# Squares built from the electrons' equations of motion: H₆⁻ as a flat ring with equal angles and spacing 1.85 Å

H₆⁻, as a flat ring with equal angles and spacing 1.85 Å. We keep all 7 electrons, in 6 atom-centred combinations of ROHF/6-31G orbitals of the doublet. They are 1 = s(H1), 2 = s(H2), 3 = s(H3), 4 = s(H4), 5 = s(H5), 6 = s(H6). Only the Coulomb integrals (pp|qq) are kept, and the mean field of the others is included in h. Off-diagonal elements of h that are smaller than 20 millihartree are dropped.

H = Σ h_pq E_pq + ½ Σ (pq|rs) (E_pq E_rs − δ_qr E_ps), where E_pq = a†_p↑ a_q↑ + a†_p↓ a_q↓. It is defined by these rounded integrals, in units of 10 millihartree, with h_pq = h_qp and (pq|rs) = (qp|rs) = (rs|pq). Any others are zero.
h11 = −153, h22 = −152, h33 = −152, h44 = −153, h55 = −152, h66 = −152, h12 = −8, h16 = −8, h23 = −7, h26 = 2, h34 = −8, h35 = 2, h45 = −8, h56 = −7
(11|11) = 66, (11|22) = 28, (11|33) = 16, (11|44) = 14, (11|55) = 16, (11|66) = 28, (22|22) = 62, (22|33) = 27, (22|44) = 16, (22|55) = 14, (22|66) = 17, (33|33) = 62, (33|44) = 28, (33|55) = 17, (33|66) = 14, (44|44) = 66, (44|55) = 28, (44|66) = 16, (55|55) = 62, (55|66) = 27, (66|66) = 62

Proved bounds are rounded outwards, and the gaps between them come from the printed numbers. Means, estimates and other approximate numbers below are rounded one at a time, so a list of them can miss its exact total in the last digit, and one that shows as zero may just be small. The bounds and gains that are used to compare choices come from unrounded coefficients, so a proof with rounded ones can differ from them. Choices that are combined are tuned again together, so their gains do not simply add.

The aim is to bound the lowest energy E of 7 electrons from below, with one pair of squares for each spin orbital. Write a1 = a_1↑, s1↓ = 2 a†_1↓ a_1↓ − 1, z1 = E_11 − 1, T12 = E_12 + E_21 and |A|² = A†A. In these terms,
H = −608 − 18 z1 − 19 z2 − 19 z3 − 18 z4 − 19 z5 − 19 z6 − 8 T12 − 8 T16 − 7 T23 + 2 T26 − 8 T34 + 2 T35 − 8 T45 − 7 T56 + 33 z1² + 31 z2² + 31 z3² + 33 z4² + 31 z5² + 31 z6² + 28 z1 z2 + 16 z1 z3 + 14 z1 z4 + 16 z1 z5 + 28 z1 z6 + 27 z2 z3 + 16 z2 z4 + 14 z2 z5 + 17 z2 z6 + 28 z3 z4 + 17 z3 z5 + 14 z3 z6 + 28 z4 z5 + 16 z4 z6 + 27 z5 z6

## A trial state

For an upper bound use a Gutzwiller state ψ. Start from the determinant with these molecular orbitals, given as unnormalized combinations of orbitals 1 to 6:
two electrons in each of (−1, 0, 4, 5, 4, 0), (3, 5, 3, 0, −2, 0) and (3, 0, −2, 0, 3, 5)
one up electron in (0, 1, −1, 0, 1, −1)
Expand it in occupations of the original orbitals, and multiply each term by g_p for every doubly occupied p, with g = (0.5, 0.4, 0.4, 0.5, 0.4, 0.4).
Summing exactly over its determinants gives, after rounding,
⟨z⟩ ≈ (0.07, 0.21, 0.21, 0.07, 0.21, 0.21), with the variances (0.26, 0.25, 0.25, 0.26, 0.25, 0.25)
⟨T12⟩ ≈ 1.12, ⟨T16⟩ ≈ 1.12, ⟨T23⟩ ≈ 0.58, ⟨T26⟩ ≈ −0.50, ⟨T34⟩ ≈ 1.12, ⟨T35⟩ ≈ −0.50, ⟨T45⟩ ≈ 1.12, ⟨T56⟩ ≈ 0.58
and E ≤ −628.73.

## The squares

The commutator [a_p, H] is a sum of hops h_pq a_q, plus a_p times the potential of the other electrons. Take an operator of that form, with adjustable coefficients:
B_p = (φ_p + Δ_p s_p↓) a_p + Σ f_pq a_q, with φ_p = v_p + Σ Λ_pq z_q, and both sums over q ≠ p.
If B_p were exactly [a_p, H − μN], and removing an electron from p and adding one to it each cost a sharp energy w, measured from the chemical potential μ, then w a_p + B_p and w a_p† − B_p† would both annihilate the ground state. Scaling w and B_p together only changes the weight of their squares, so our w needn't be that energy. So let G_p be (|w a_p + B_p|² + |w a_p† − B_p†|²)/4w, plus the same with the spins exchanged. Its terms with six fermion operators cancel, and expanding gives
G_p = w/2 + ½ Σ f_pq (1 − Λ_pq/2w) T_pq + Δ_p (2 z_p² − 1) + (1 + Δ_p/w) φ_p z_p + (Σ f_pq² + Δ_p² + φ_p²)/2w ≥ 0.
We allow an f_pq only where h_pq isn't zero. Then f_pq + f_qp ≈ 2 h_pq would pay for a whole hop, though it is usually best to pay for only part. Each Δ_p takes 2 Δ_p z_p² out of the repulsion, and the constant is least when w² ≈ Σ f_pq² + Δ_p² + v_p². Whatever hopping is left over can still be bounded by filling levels, and whatever repulsion is left over can be dropped, so long as it stays positive.

## Using only each orbital's own repulsion

Begin with every Λ = 0. For charges that add up to zero, the repulsion is at least about 13.3 Σ z², so equal Δ could be at most about 6.7. Tuning all the coefficients numerically, and keeping the best of five attempts after rounding, gives
w1 = 13.6, B1 = (−2.8 + 7.1 s1↓) a1 − 8.1 a2 − 8.1 a6
w2 = 11.8, B2 = (−3.3 + 6.3 s2↓) a2 − 7 a1 − 6.5 a3 + 1.9 a6
w3 = 11.8, B3 = (−3.3 + 6.3 s3↓) a3 − 6.5 a2 − 7 a4 + 1.9 a5
w4 = 13.6, B4 = (−2.8 + 7.1 s4↓) a4 − 8.1 a3 − 8.1 a5
w5 = 11.8, B5 = (−3.3 + 6.3 s5↓) a5 + 1.9 a3 − 7 a4 − 6.5 a6
w6 = 11.8, B6 = (−3.3 + 6.3 s6↓) a6 − 7 a1 + 1.9 a2 − 6.5 a5

Expanded and rounded, without the terms that round to zero, these give
G1 ≈ 6.7 − 4.3 z1 − 4.1 T12 − 4.1 T16 + 14.2 z1²
G2 ≈ 5.8 − 5.1 z2 − 3.5 T12 − 3.3 T23 + T26 + 12.6 z2²
G3 ≈ 5.8 − 5.1 z3 − 3.3 T23 − 3.5 T34 + T35 + 12.6 z3²
G4 ≈ 6.7 − 4.3 z4 − 4.1 T34 − 4.1 T45 + 14.2 z4²
G5 ≈ 5.8 − 5.1 z5 + T35 − 3.5 T45 − 3.3 T56 + 12.6 z5²
G6 ≈ 5.8 − 5.1 z6 − 3.5 T16 + T26 − 3.3 T56 + 12.6 z6²

What the unrounded G leave is
H − Σ G ≈ −644.4 − 13.7 z1 − 13.9 z2 − 13.9 z3 − 13.7 z4 − 13.9 z5 − 13.9 z6 − 0.5 T12 − 0.5 T16 − 0.5 T23 + 0.1 T26 − 0.5 T34 + 0.1 T35 − 0.5 T45 − 0.5 T56 + 18.8 z1² + 18.4 z2² + 18.4 z3² + 18.8 z4² + 18.4 z5² + 18.4 z6² + 28 z1 z2 + 16 z1 z3 + 14 z1 z4 + 16 z1 z5 + 28 z1 z6 + 27 z2 z3 + 16 z2 z4 + 14 z2 z5 + 17 z2 z6 + 28 z3 z4 + 17 z3 z5 + 14 z3 z6 + 28 z4 z5 + 16 z4 z6 + 27 z5 z6
Exact elimination shows that its quadratic part W(z), before rounding, is nonnegative for charges that add up to zero, so we can drop the square W(z − m), with the tuned centre m = (0.13, 0.19, 0.18, 0.13, 0.18, 0.19), which has the same sum as z. With the unrounded coefficients, that leaves a constant of at least −711.76 and a matrix of terms in the E_pq whose eigenvalues, rounded down, are 8.4, 8.71, 8.87, 9.72, 9.73 and 10.31. Filling the lowest gives E ≥ −711.76 + 2·8.4 + 2·8.71 + 2·8.87 + 9.72 = −650.08.

The lower bound is at most 21.35 below the upper bound. Evaluating each nonnegative part in ψ shows where that slack lies.

| part | slack |
| --- | --- |
| G1 | 0.96 |
| G2 | 2.14 |
| G3 | 2.14 |
| G4 | 0.96 |
| G5 | 2.14 |
| G6 | 2.14 |
| the dropped square W(z − m) | 10.17 |
| the one-electron part, above its minimum | 0.71 |
| rounding of the total and of the rows above | −0.01 |

## Adding the other orbitals' charges

The Δ are limited by the patterns of charges on which W nearly vanishes, and it is smallest on about (1.0, −1.0, 1.0, −1.0, 1.0, −1.0). These squares make each charge fluctuate, but say nothing about how different charges are correlated, so the bound acts as if they fluctuated together in the cheapest way. A term Λ_pq lets G_p limit the covariance of z_p and z_q, so it should help most where the covariance that the bound assumes is furthest from that in ψ. The table has the ten pairs with the largest (pp|qq) + |h_pq|, and we try no others. The last column is the gain from allowing that pair's two Λ (computed, allowing several squares for each orbital, and not proved).

| pair | covariance that the bound assumes | in ψ | gain |
| --- | --- | --- | --- |
| 1–2 | −0.23 | −0.10 | 1.26 |
| 1–3 | 0.23 | −0.02 | 1.68 |
| 1–5 | 0.23 | −0.02 | 1.68 |
| 1–6 | −0.23 | −0.10 | 1.26 |
| 2–3 | −0.22 | −0.05 | 1.40 |
| 2–6 | 0.22 | −0.04 | 1.65 |
| 3–4 | −0.23 | −0.10 | 1.26 |
| 3–5 | 0.22 | −0.04 | 1.65 |
| 4–5 | −0.23 | −0.10 | 1.26 |
| 5–6 | −0.22 | −0.05 | 1.40 |

A pair can help with others though not alone, so we start from all those in the table, and leave out each in turn, smallest gain first, if 90% of their combined gain remains. With several squares still allowed, all the pairs in the table would together gain about 5.28, and 2–3, 2–6, 3–4, 3–5, 4–5 and 5–6 alone give 4.76 of that. Tuning again as before, with just one G for each orbital, gives
w1 = 14.2, B1 = (−3 + 8.3 s1↓) a1 − 8.1 a2 − 8.1 a6
w2 = 13.9, B2 = (−3.9 + 8.6 s2↓ + 1.3 z3 − 2.3 z6) a2 − 7.9 a1 − 6.9 a3 + 1.8 a6
w3 = 21, B3 = (−10.5 + 14.9 s3↓ + 7.2 z2 + 13 z4 + 4.7 z5) a3 − 9 a2 − 8.2 a4 + 2.3 a5
w4 = 20.2, B4 = (−5 + 12.4 s4↓ + 1.8 z3 + 1.8 z5) a4 − 10.8 a3 − 10.8 a5
w5 = 21, B5 = (−10.5 + 14.9 s5↓ + 4.7 z3 + 13 z4 + 7.2 z6) a5 + 2.3 a3 − 8.2 a4 − 9 a6
w6 = 13.9, B6 = (−3.9 + 8.6 s6↓ − 2.3 z2 + 1.3 z5) a6 − 7.9 a1 + 1.8 a2 − 6.9 a5

Expanded and rounded, without the terms that round to zero, these give
G1 ≈ 6.2 − 4.8 z1 − 4.1 T12 − 4.1 T16 + 16.6 z1²
G2 ≈ 5.6 − 6.3 z2 − 0.4 z3 + 0.6 z6 − 4 T12 − 3.3 T23 + T26 + 17.2 z2² + 0.1 z3² + 0.2 z6² + 2.1 z2 z3 − 3.7 z2 z6 − 0.2 z3 z6
G3 ≈ 7.2 − 3.6 z2 − 18 z3 − 6.5 z4 − 2.4 z5 − 3.7 T23 − 2.8 T34 + T35 + 1.2 z2² + 29.8 z3² + 4 z4² + 0.5 z5² + 12.3 z2 z3 + 4.5 z2 z4 + 1.6 z2 z5 + 22.2 z3 z4 + 8 z3 z5 + 2.9 z4 z5
G4 ≈ 7.9 − 0.4 z3 − 8.1 z4 − 0.4 z5 − 5.2 T34 − 5.2 T45 + 0.1 z3² + 24.8 z4² + 0.1 z5² + 2.9 z3 z4 + 0.2 z3 z5 + 2.9 z4 z5
G5 ≈ 7.2 − 2.4 z3 − 6.5 z4 − 18 z5 − 3.6 z6 + T35 − 2.8 T45 − 3.7 T56 + 0.5 z3² + 4 z4² + 29.8 z5² + 1.2 z6² + 2.9 z3 z4 + 8 z3 z5 + 1.6 z3 z6 + 22.2 z4 z5 + 4.5 z4 z6 + 12.3 z5 z6
G6 ≈ 5.6 + 0.6 z2 − 0.4 z5 − 6.3 z6 − 4 T16 + T26 − 3.3 T56 + 0.2 z2² + 0.1 z5² + 17.2 z6² − 0.2 z2 z5 − 3.7 z2 z6 + 2.1 z5 z6

What the unrounded G leave is
H − Σ G ≈ −647.7 − 13.2 z1 − 9.7 z2 + 2.1 z3 + 3.1 z4 + 2.1 z5 − 9.7 z6 + 0.1 T26 + 16.4 z1² + 12.4 z2² + 0.5 z3² + 0.2 z4² + 0.5 z5² + 12.4 z6² + 28 z1 z2 + 16 z1 z3 + 14 z1 z4 + 16 z1 z5 + 28 z1 z6 + 12.6 z2 z3 + 11.5 z2 z4 + 12.6 z2 z5 + 24.4 z2 z6 + 0.8 z3 z5 + 12.6 z3 z6 + 11.5 z4 z6 + 12.6 z5 z6
Exact elimination shows that its quadratic part W(z), before rounding, is nonnegative for charges that add up to zero, so we can drop the square W(z − m), with the tuned centre m = (0.33, 0.13, 0.05, 0.32, 0.04, 0.13), which has the same sum as z. With the unrounded coefficients, that leaves a constant of at least −720.4 and a matrix of terms in the E_pq whose eigenvalues, rounded down, are 10.67, 10.68, 10.77, 10.78, 10.78 and 10.78. Filling the lowest gives E ≥ −720.4 + 2·10.67 + 2·10.68 + 2·10.77 + 10.78 = −645.38.

The lower bound is at most 16.65 below the upper bound. Evaluating each nonnegative part in ψ shows where that slack lies.

| part | slack |
| --- | --- |
| G1 | 1.04 |
| G2 | 2.68 |
| G3 | 3.98 |
| G4 | 1.54 |
| G5 | 3.98 |
| G6 | 2.68 |
| the dropped square W(z − m) | 0.52 |
| the one-electron part, above its minimum | 0.21 |
| rounding of the total and of the rows above | 0.02 |

## Result

So −645.38 ≤ E ≤ −628.73 is proved for this Hamiltonian. The window is 16.65 wide (about 166 millihartree). Diagonalizing in floating point gives E ≈ −630.25, which isn't part of the proof.

# The same method for 6 electrons in 6 orbitals of para-benzyne with its C6–H10 bond stretched to 1.25 Å

para-benzyne (C₆H₄, SMILES [c]1cc[c]cc1, with its heavy atoms numbered from the left), with its C6–H10 bond stretched from 1.08 to 1.25 Å. Bond lengths in Å: C2–C3 1.45. We keep 6 electrons in 6 atom-centred combinations of RHF/6-31G orbitals, and freeze the other 34. They are 1 = sp(C2→C3), 2 = sp(C3→C2), 3 = sp(C1), 4 = sp(C4), 5 = sp(C6→H10), 6 = s(H10). Only the Coulomb integrals (pp|qq) are kept, and the mean field of the others is included in h. Off-diagonal elements of h that are smaller than 20 millihartree are dropped.

H = Σ h_pq E_pq + ½ Σ (pq|rs) (E_pq E_rs − δ_qr E_ps), where E_pq = a†_p↑ a_q↑ + a†_p↓ a_q↓. It is defined by these rounded integrals, in units of 10 millihartree, with h_pq = h_qp and (pq|rs) = (qp|rs) = (rs|pq). Any others are zero.
h11 = −184, h22 = −181, h33 = −165, h44 = −149, h55 = −188, h66 = −151, h12 = −50, h13 = 15, h24 = 14, h34 = 4, h35 = −8, h45 = −4, h56 = −32
(11|11) = 83, (11|22) = 52, (11|33) = 31, (11|44) = 22, (11|55) = 20, (11|66) = 14, (22|22) = 82, (22|33) = 23, (22|44) = 30, (22|55) = 18, (22|66) = 13, (33|33) = 58, (33|44) = 18, (33|55) = 30, (33|66) = 21, (44|44) = 60, (44|55) = 20, (44|66) = 15, (55|55) = 79, (55|66) = 46, (66|66) = 78

The aim is to bound the lowest energy E of 6 electrons from below, with one pair of squares for each spin orbital. Write a1 = a_1↑, s1↓ = 2 a†_1↓ a_1↓ − 1, z1 = E_11 − 1, T12 = E_12 + E_21 and |A|² = A†A. In these terms,
H = −645 − 3.5 z1 − 4 z2 − 13 z3 − 14 z4 − 14.5 z5 − 3 z6 − 50 T12 + 15 T13 + 14 T24 + 4 T34 − 8 T35 − 4 T45 − 32 T56 + 41.5 z1² + 41 z2² + 29 z3² + 30 z4² + 39.5 z5² + 39 z6² + 52 z1 z2 + 31 z1 z3 + 22 z1 z4 + 20 z1 z5 + 14 z1 z6 + 23 z2 z3 + 30 z2 z4 + 18 z2 z5 + 13 z2 z6 + 18 z3 z4 + 30 z3 z5 + 21 z3 z6 + 20 z4 z5 + 15 z4 z6 + 46 z5 z6

## A trial state

For an upper bound use a Gutzwiller state ψ. Start from the determinant with these molecular orbitals, given as unnormalized combinations of orbitals 1 to 6:
two electrons in each of (50, 50, −21, −17, 2, 3), (5, −6, −43, 50, 0, 2) and (1, 2, 10, 7, 50, 50)
Expand it in occupations of the original orbitals, and multiply each term by g_p for every doubly occupied p, with g = (0.85, 0.85, 0.4, 0.3, 0.9, 0.65).
Summing exactly over its determinants gives, after rounding,
⟨z⟩ ≈ (−0.03, 0.00, 0.03, 0.02, 0.11, −0.12), with the variances (0.42, 0.42, 0.16, 0.15, 0.37, 0.37)
⟨T12⟩ ≈ 1.84, ⟨T13⟩ ≈ −0.65, ⟨T24⟩ ≈ −0.60, ⟨T34⟩ ≈ −1.19, ⟨T35⟩ ≈ 0.23, ⟨T45⟩ ≈ 0.13, ⟨T56⟩ ≈ 1.90
and E ≤ −792.17.

## Using only each orbital's own repulsion

Begin with every Λ = 0. For charges that add up to zero, the repulsion is at least about 12.9 Σ z², so equal Δ could be at most about 6.5. Tuning all the coefficients numerically, and keeping the best of five attempts after rounding, gives
w1 = 39.2, B1 = (1.8 + 8 s1↓) a1 − 34.6 a2 + 16.5 a3
w2 = 23.6, B2 = (1.1 + 4.7 s2↓) a2 − 20.9 a1 + 10 a4
w3 = 4.9, B3 = (−0.5 + 3.1 s3↓) a3 + 2 a1 + 2.8 a4 − 1.5 a5
w4 = 14.5, B4 = (−1.9 + 9.9 s4↓) a4 + 6.1 a2 + 8.4 a3 − 1.9 a5
w5 = 48, B5 = (−4.4 + 8 s5↓) a5 − 14.5 a3 − 6.1 a4 − 44.4 a6
w6 = 21.1, B6 = (4.1 + 7.4 s6↓) a6 − 19.6 a5

Expanded and rounded, without the terms that round to zero, these give
G1 ≈ 31.2 + 2.2 z1 − 17.3 T12 + 8.3 T13 + 16 z1²
G2 ≈ 19 + 1.3 z2 − 10.5 T12 + 5 T24 + 9.4 z2²
G3 ≈ 1.8 − 0.8 z3 + T13 + 1.4 T34 − 0.8 T35 + 6.2 z3²
G4 ≈ 4.7 − 3.2 z4 + 3.1 T24 + 4.2 T34 − T45 + 19.8 z4²
G5 ≈ 40 − 5.1 z5 − 7.3 T35 − 3.1 T45 − 22.2 T56 + 16 z5²
G6 ≈ 13.9 + 5.5 z6 − 9.8 T56 + 14.8 z6²

What the unrounded G leave is
H − Σ G ≈ −755.6 − 5.7 z1 − 5.3 z2 − 12.2 z3 − 10.8 z4 − 9.4 z5 − 8.5 z6 − 22.3 T12 + 5.8 T13 + 6 T24 − 1.6 T34 + 25.5 z1² + 31.6 z2² + 22.8 z3² + 10.2 z4² + 23.5 z5² + 24.2 z6² + 52 z1 z2 + 31 z1 z3 + 22 z1 z4 + 20 z1 z5 + 14 z1 z6 + 23 z2 z3 + 30 z2 z4 + 18 z2 z5 + 13 z2 z6 + 18 z3 z4 + 30 z3 z5 + 21 z3 z6 + 20 z4 z5 + 15 z4 z6 + 46 z5 z6
Exact elimination shows that its quadratic part W(z), before rounding, is nonnegative for charges that add up to zero, so we can drop the square W(z − m), with the tuned centre m = (−0.03, −0.03, 0.08, 0.06, −0.02, −0.06), which has the same sum as z. With the unrounded coefficients, that leaves a constant of at least −700.13 and a matrix of terms in the E_pq whose eigenvalues, rounded down, are −30.41, −10.67, −10.64, −10.61, −10.6 and 17.29. Filling the lowest gives E ≥ −700.13 − 2·30.41 − 2·10.67 − 2·10.64 = −803.57.

The lower bound is at most 11.40 below the upper bound.

| part | slack |
| --- | --- |
| G1 | 0.71 |
| G2 | 0.66 |
| G3 | 0.30 |
| G4 | 0.58 |
| G5 | 1.32 |
| G6 | 0.31 |
| the dropped square W(z − m) | 6.21 |
| the one-electron part, above its minimum | 1.30 |
| rounding of the total and of the rows above | 0.01 |

## Adding the other orbitals' charges

The Δ are limited by the patterns of charges on which W nearly vanishes, and it is smallest on about (−1.0, 1.0, 0.6, −0.7, −0.3, 0.3). The table has the ten pairs with the largest (pp|qq) + |h_pq|, and we try no others. The last column is the gain from allowing that pair's two Λ (computed, allowing several squares for each orbital, and not proved).

| pair | covariance that the bound assumes | in ψ | gain |
| --- | --- | --- | --- |
| 1–2 | −0.40 | −0.37 | 1.29 |
| 1–3 | −0.27 | −0.04 | 1.70 |
| 1–4 | 0.24 | −0.01 | 2.28 |
| 2–3 | 0.26 | −0.02 | 2.00 |
| 2–4 | −0.25 | −0.03 | 1.90 |
| 3–4 | −0.16 | −0.09 | 0.45 |
| 3–5 | −0.25 | −0.01 | 0.43 |
| 3–6 | 0.22 | 0.00 | 0.48 |
| 4–5 | 0.18 | 0.00 | 0.31 |
| 5–6 | −0.36 | −0.36 | 0.66 |

A pair can help with others though not alone, so we start from all those in the table, and leave out each in turn, smallest gain first, if 90% of their combined gain remains. With several squares still allowed, all the pairs in the table would together gain about 4.93, and 1–2, 1–4, 2–3, 2–4, 3–6 and 5–6 alone give 4.50 of that. Tuning again as before, with just one G for each orbital, gives
w1 = 43.4, B1 = (2.3 + 12 s1↓ + 5.6 z2 − 1.5 z4) a1 − 36.2 a2 + 16.4 a3
w2 = 40.9, B2 = (1.8 + 16.3 s2↓ + 17.4 z1 + 2.6 z3 + 8.1 z4) a2 − 28.7 a1 + 14 a4
w3 = 7.4, B3 = (−1.2 + 5.6 s3↓ − 2.4 z2 − 2 z6) a3 + 2.8 a1 + 3.3 a4 − 2 a5
w4 = 16.9, B4 = (−2 + 13.8 s4↓ + 5.6 z1 + 7.3 z2) a4 + 5 a2 + 7.6 a3 − 2 a5
w5 = 50.9, B5 = (−6 + 6.9 s5↓ − 10.1 z6) a5 − 14 a3 − 6 a4 − 51.5 a6
w6 = 17.4, B6 = (3.3 + 9.8 s6↓ + 0.2 z3 + 11.2 z5) a6 − 10.9 a5

Expanded and rounded, without the terms that round to zero, these give
G1 ≈ 29.6 + 2.9 z1 + 0.3 z2 − 0.1 z4 − 16.9 T12 + 8.2 T13 + 24 z1² + 0.4 z2² + 7.1 z1 z2 − 1.9 z1 z4 − 0.2 z2 z4
G2 ≈ 19.9 + 0.8 z1 + 2.5 z2 + 0.1 z3 + 0.4 z4 − 11.3 T12 + 6.3 T24 + 3.7 z1² + 32.6 z2² + 0.1 z3² + 0.8 z4² + 24.3 z1 z2 + 1.1 z1 z3 + 3.4 z1 z4 + 3.6 z2 z3 + 11.3 z2 z4 + 0.5 z3 z4
G3 ≈ 1.9 + 0.4 z2 − 2.1 z3 + 0.3 z6 + 1.4 T13 + 1.7 T34 − T35 + 0.4 z2² + 11.2 z3² + 0.3 z6² − 4.2 z2 z3 + 0.6 z2 z6 − 3.5 z3 z6
G4 ≈ 3 − 0.7 z1 − 0.9 z2 − 3.6 z4 + 2 T24 + 3.8 T34 − T45 + 0.9 z1² + 1.6 z2² + 27.6 z4² + 2.4 z1 z2 + 10.2 z1 z4 + 13.3 z2 z4
G5 ≈ 47.7 − 6.8 z5 + 1.2 z6 − 7 T35 − 3 T45 − 28.3 T56 + 13.8 z5² + z6² − 11.5 z5 z6
G6 ≈ 5.4 + 2.1 z5 + 5.2 z6 − 3.7 T56 + 3.6 z5² + 19.6 z6² + 0.1 z3 z5 + 0.3 z3 z6 + 17.5 z5 z6

What the unrounded G leave is
H − Σ G ≈ −752.4 − 6.5 z1 − 6.3 z2 − 11 z3 − 10.6 z4 − 9.8 z5 − 9.7 z6 − 21.8 T12 + 5.4 T13 + 5.7 T24 − 1.5 T34 + 12.9 z1² + 6.1 z2² + 17.7 z3² + 1.6 z4² + 22.1 z5² + 18.1 z6² + 18.1 z1 z2 + 29.9 z1 z3 + 10.3 z1 z4 + 20 z1 z5 + 14 z1 z6 + 23.6 z2 z3 + 5.6 z2 z4 + 18 z2 z5 + 12.4 z2 z6 + 17.5 z3 z4 + 29.9 z3 z5 + 24.2 z3 z6 + 20 z4 z5 + 15 z4 z6 + 40 z5 z6
Exact elimination shows that its quadratic part W(z), before rounding, is nonnegative for charges that add up to zero, so we can drop the square W(z − m), with the tuned centre m = (−0.06, −0.04, 0.21, −0.1, 0.14, −0.15), which has the same sum as z. With the unrounded coefficients, that leaves a constant of at least −717.11 and a matrix of terms in the E_pq whose eigenvalues, rounded down, are −26.41, −7.29, −7.27, −7.27, −7.23 and 20.09. Filling the lowest gives E ≥ −717.11 − 2·26.41 − 2·7.29 − 2·7.27 = −799.05.

The lower bound is at most 6.88 below the upper bound.

| part | slack |
| --- | --- |
| G1 | 0.76 |
| G2 | 1.19 |
| G3 | 0.86 |
| G4 | 0.72 |
| G5 | 1.01 |
| G6 | 0.31 |
| the dropped square W(z − m) | 0.91 |
| the one-electron part, above its minimum | 1.11 |
| rounding of the total and of the rows above | 0.01 |

## Result

So −799.05 ≤ E ≤ −792.17 is proved for this Hamiltonian. The window is 6.88 wide (about 69 millihartree). Diagonalizing in floating point gives E ≈ −792.78, which isn't part of the proof.